Temple and Lehmann bounds for a potential that changes its power in the d wave

In the continuum in three dimensions, H = −∇² + V(r) (ħ = 1, mass ½), with V(r) = 30√(1 + r). Bound the lowest level E with ℓ = 2, using N-term polynomials in r times r³ e^(−2.5r) or in r² times r³ e^(−0.9r²) as reduced radial functions. Errors are relative to the kinetic energy.

Bounds are rounded outwards (lower ones down, upper ones up), and Temple's parameter ρ is rounded down. Errors and the gap come from the printed numbers.

Temple's bound, E ≥ ⟨H⟩ − σ²/(ρ − ⟨H⟩) with σ² = ⟨H²⟩ − ⟨H⟩², follows from (H − E)(H − ρ) ≥ 0. It needs a ρ above ⟨H⟩ and no higher than the rest of this sector's spectrum. Interval arithmetic shows V + 6/r² ≥ 68.722 + 0.762816/sinh²(0.4r) − 29.12 sech²(0.4r). That Pöschl–Teller potential, a constant plus α²s(s − 1)/sinh²(αr) − α²b(b + 1) sech²(αr) with α = 0.4, s = 2.74 and b = 13, adds −α²(b − s − 2n)² to that constant for n nodes. It therefore has its second level at 68.722 − (0.4·8.26)² ≈ 57.806, so take ρ = 57.8. For reference, node counting gives 52.0550679 < E < 52.0550680, with a kinetic energy near 6.44. The tables give the N-term Ritz upper bound, that state's variance and Temple bound, and Lehmann's lower bound. Brackets give errors from the middle of the node count's interval.

For u = r³ e^(−2.5r), Hu/u = 15/r − 6.25 + 30√(1 + r). ⟨1/r⟩ = 5/6 ≈ 0.8333333 and ⟨√(1 + r)⟩ ≈ 1.540124, so ⟨H⟩ ≈ 52.45372. The square is 225/r² − 187.5/r + 939.0625 + 900r + 900√(1 + r)/r − 375√(1 + r), so ⟨H²⟩ ≈ 187.500 − 156.250 + 939.063 + 1260.000 + 1105.828 − 577.547 ≈ 2758.594 and σ² ≈ 7.201. Temple subtracts 7.201/5.346 ≈ 1.347.
With u normalized and ru added, the matrices of 1, H and H² are S ≈ [[1, 1.4], [1.4, 2.24]], H ≈ [[52.4537, 73.585], [73.585, 119.82]] and G ≈ [[2758.59, 3872.47], [3872.47, 6428.51]]. From the unrounded entries, Ritz's equation is λ² − 111.7075λ + 3108.001 ≈ 0. Lehmann's bound, the best Temple bound in the span, is the root below ρ of det(G − ρH − λ(H − ρS)), here λ² − 132.254λ + 4162.89 ≈ 0.
N | Ritz | its σ² | its Temple bound | Lehmann
1 | 52.454 (6.2%) | 7.20 | 51.10 (15%) | 51.10 (15%)
2 | 52.45 (6.1%) | 8.15 | 50.92 (18%) | 51.63 (6.6%)
3 | 52.140 (1.3%) | 1.31 | 51.90 (2.4%) | 52.011 (0.68%)
4 | 52.0654 (0.16%) | 0.553 | 51.968 (1.4%) | 52.018 (0.58%)
6 | 52.0577 (0.041%) | 0.0904 | 52.041 (0.22%) | 52.0516 (0.054%)
8 | 52.05525 (0.0028%) | 0.0180 | 52.0521 (0.046%) | 52.0538 (0.020%)
At N = 8 (0.7 s), the Ritz state's innermost 1% of probability carries 79% of σ², and its outermost 1% carries 6%.

For u = r³ e^(−0.9r²), Hu/u = 12.6 − 3.24r² + 30√(1 + r). ⟨r²⟩ = 35/18 ≈ 1.9444444 and ⟨√(1 + r)⟩ ≈ 1.5269126, so ⟨H⟩ ≈ 52.107378. The square is 1058.76 + 900r − 81.648r² + 10.4976r⁴ + 756√(1 + r) − 194.4r²√(1 + r), so ⟨H²⟩ ≈ 1058.76000 + 1211.10361 − 158.76000 + 51.03000 + 1154.34593 − 600.60778 ≈ 2715.87176 and σ² ≈ 0.6929. Temple subtracts 0.6929/5.693 ≈ 0.1217.
Adding r²u gives S ≈ [[1, 1.94444], [1.94444, 4.86111]], H ≈ [[52.1074, 101.436], [101.436, 260.366]] and G ≈ [[2715.87, 5293.88], [5293.88, 13983.9]]. From the unrounded entries, Ritz's equation is λ² − 110.336466λ + 3034.15254 ≈ 0. Lehmann's is λ² − 115.0475λ + 3278.333 ≈ 0.
N | Ritz | its σ² | its Temple bound | Lehmann
1 | 52.1074 (0.81%) | 0.693 | 51.985 (1.1%) | 51.985 (1.1%)
2 | 52.1054 (0.78%) | 0.675 | 51.986 (1.1%) | 51.987 (1.1%)
3 | 52.0597 (0.072%) | 0.116 | 52.039 (0.25%) | 52.044 (0.17%)
4 | 52.05757 (0.039%) | 0.0722 | 52.044 (0.17%) | 52.0458 (0.14%)
6 | 52.0553801 (0.0048%) | 0.01425 | 52.0528 (0.035%) | 52.0530 (0.032%)
8 | 52.055135 (0.0010%) | 0.00417 | 52.05440 (0.010%) | 52.05443 (0.0099%)
At N = 8 (0.7 s), the Ritz state's innermost 1% of probability carries 50% of σ², and its outermost 1% carries 11%. The node count's ρ = 57.95 would take Lehmann's bound to 52.05494 (0.0020%).

With ρ = 57.8, the tables give at best 52.05443 ≤ E ≤ 52.055135, a gap of 0.011%.